The lowest band of an electron near a hard edge in a reversing magnetic field

H = −∂²/∂x² + (−i∂/∂y − A(x))² acts in the continuum half-plane, with ψ = 0 at x = 0. The field B = A′ is 1 for 0 < x < 0.5, −1 for 0.5 < x < 2.5 and 1 for x > 2.5, and A(0) = 0. Enclose E, the bottom of the spectrum.

Bounds are rounded outwards (lower ones down, upper ones up), and the least values of G and the parabolas' minima are rounded down. Gaps come from the printed numbers.

Here A = x, −x + 1 and x − 4 in turn. For ψ = e^(iky)f(x), the potential for f is (A − k)², with lowest level E(k). The commutator of the two velocities gives H ≥ B ≥ −1. Keeping some kinetic energy, H ≥ −0.91∂²/∂x² + 0.3B, a potential with steps 0.3, −0.3 and 0.3 whose spectrum starts above 0.236.

From above, take f = 5x − x² on 0 < x < 5, and 0 elsewhere.
x | ∫f² | ∫f′² | ∫Af² | ∫A²f²
0 to 0.5 | 107/120 | 61/6 | 127/384 | 353/2688
0.5 to 2.5 | 6143/120 | 32/3 | −9119/240 | 138629/3360
2.5 to 5 | 625/12 | 125/6 | −14375/384 | 111875/2688
The best k is ⟨A⟩ ≈ −0.7210, with energy 0.4000 + 0.7969 − 0.5198, so E ≤ 0.678.

At k = −0.8, for any continuous F, expanding ∫(f′ + Ff)² ≥ 0 bounds E(k) by the least of G = F′ − F² + (A + 0.8)².
x | F | G | least
0 to 0.25 | −2 + 3.84x | 0.48 + 16.96x − 13.7456x² | 0.480
0.25 to 0.5 | −1.15 + 0.44x | −0.2425 + 2.612x + 0.8064x² | 0.460
0.5 to 0.75 | −1.01 + 0.16x | 2.3799 − 3.2768x + 0.9744x² | 0.470
0.75 to 1 | −1.22 + 0.44x | 2.1916 − 2.5264x + 0.8064x² | 0.471
1 to 1.25 | −1.34 + 0.56x | 2.0044 − 2.0992x + 0.6864x² | 0.452
1.25 to 1.5 | −1.44 + 0.64x | 1.8064 − 1.7568x + 0.5904x² | 0.499
1.5 to 1.75 | −1.38 + 0.6x | 1.9356 − 1.944x + 0.64x² | 0.459
1.75 to 2 | −1.31 + 0.56x | 2.0839 − 2.1328x + 0.6864x² | 0.453
2 to 2.25 | −1.15 + 0.48x | 2.3975 − 2.496x + 0.7696x² | 0.483
2.25 to 2.5 | −0.7 + 0.28x | 3.03 − 3.208x + 0.9216x² | 0.477
2.5 to 2.75 | −0.7 + 0.28x | 10.03 − 6.008x + 0.9216x² | 0.477
2.75 to 3 | −1.25 + 0.48x | 9.1575 − 5.2x + 0.7696x² | 0.483
3 to 3.25 | −1.49 + 0.56x | 8.5799 − 4.7312x + 0.6864x² | 0.453
3.25 to 3.5 | −1.62 + 0.6x | 8.2156 − 4.456x + 0.64x² | 0.459
3.5 to 3.75 | −1.62 + 0.6x | 8.2156 − 4.456x + 0.64x² | 0.459
3.75 to 4 | −1.47 + 0.56x | 8.6391 − 4.7536x + 0.6864x² | 0.465
above 4 | −3.23 + x | 0.8071 + 0.06x | 1.047
So E(−0.8) ≥ 0.452, against an uncertified estimate of 0.613.

Outside −4 ≤ k ≤ 3, |A − k| ≥ 2.5 for 0 ≤ x ≤ 2.5. Any zero of A − k then has 2.5 magnetic lengths of uniform field on each side. Cut out with Neumann ends, that oscillator starts above 0.98|B|, and the potential is higher everywhere else, so E(k) ≥ 0.98. In between, E(k) − k² is a minimum of functions linear in k, so it's concave and lies above its chords. Fine step potentials bound E(k) at each node:
k | E(k) ≥ | parabola below E back to the last node (rounded) | its minimum
−4 | 9.465 | – | –
−1 | 0.648 | k² + 2.0610k + 1.7090 | 0.647 at −1.03
−0.8 | 0.613 | k² + 1.6250k + 1.2730 | 0.612 at −0.81
−0.75 | 0.613 | k² + 1.5500k + 1.2130 | 0.612 at −0.775
−0.6 | 0.632 | k² + 1.4767k + 1.1580 | 0.612 at −0.74
0 | 0.885 | k² + 1.0217k + 0.8850 | 0.624 at −0.51
0.7 | 0.996 | k² − 0.5414k + 0.8850 | 0.811 at 0.27
1.5 | 0.999 | k² − 2.1963k + 2.0434 | 0.837 at 1.10
2.2 | 0.999 | k² − 3.7000k + 4.2990 | 0.876 at 1.85
3 | 0.999 | k² − 5.2000k + 7.5990 | 0.839 at 2.60
The weakest stretch, −0.8 to −0.75, gives E ≥ 0.612.

Finite elements at k = −0.774 give E ≤ 0.61273. Adding nodes where the bound is weakest, with each E(k) bounded to five places:
nodes | weakest k | lower | gap/max abs(B) | seconds
2 | 0.10 | −7.4 | 8.0 | 0.5
4 | −0.93 | 0.02 | 0.59 | 0.9
7 | −0.62 | 0.50 | 0.11 | 1
11 | −0.78 | 0.61261 | 1.2e-4 | 2
With 11 nodes, the parabolas stay above the unrounded upper bound outside [−0.8, −0.75], so any minimizing k lies there.

At k = −0.774, ⟨x⟩ ≈ 2.58, ⟨(A − k)²⟩ ≈ 0.260 and E″ ≈ 1.3, and the regions hold 0.00371, 0.46735 and 0.52894 of the state (uncertified). The band dips at least 0.387 below the bulk Landau level 1.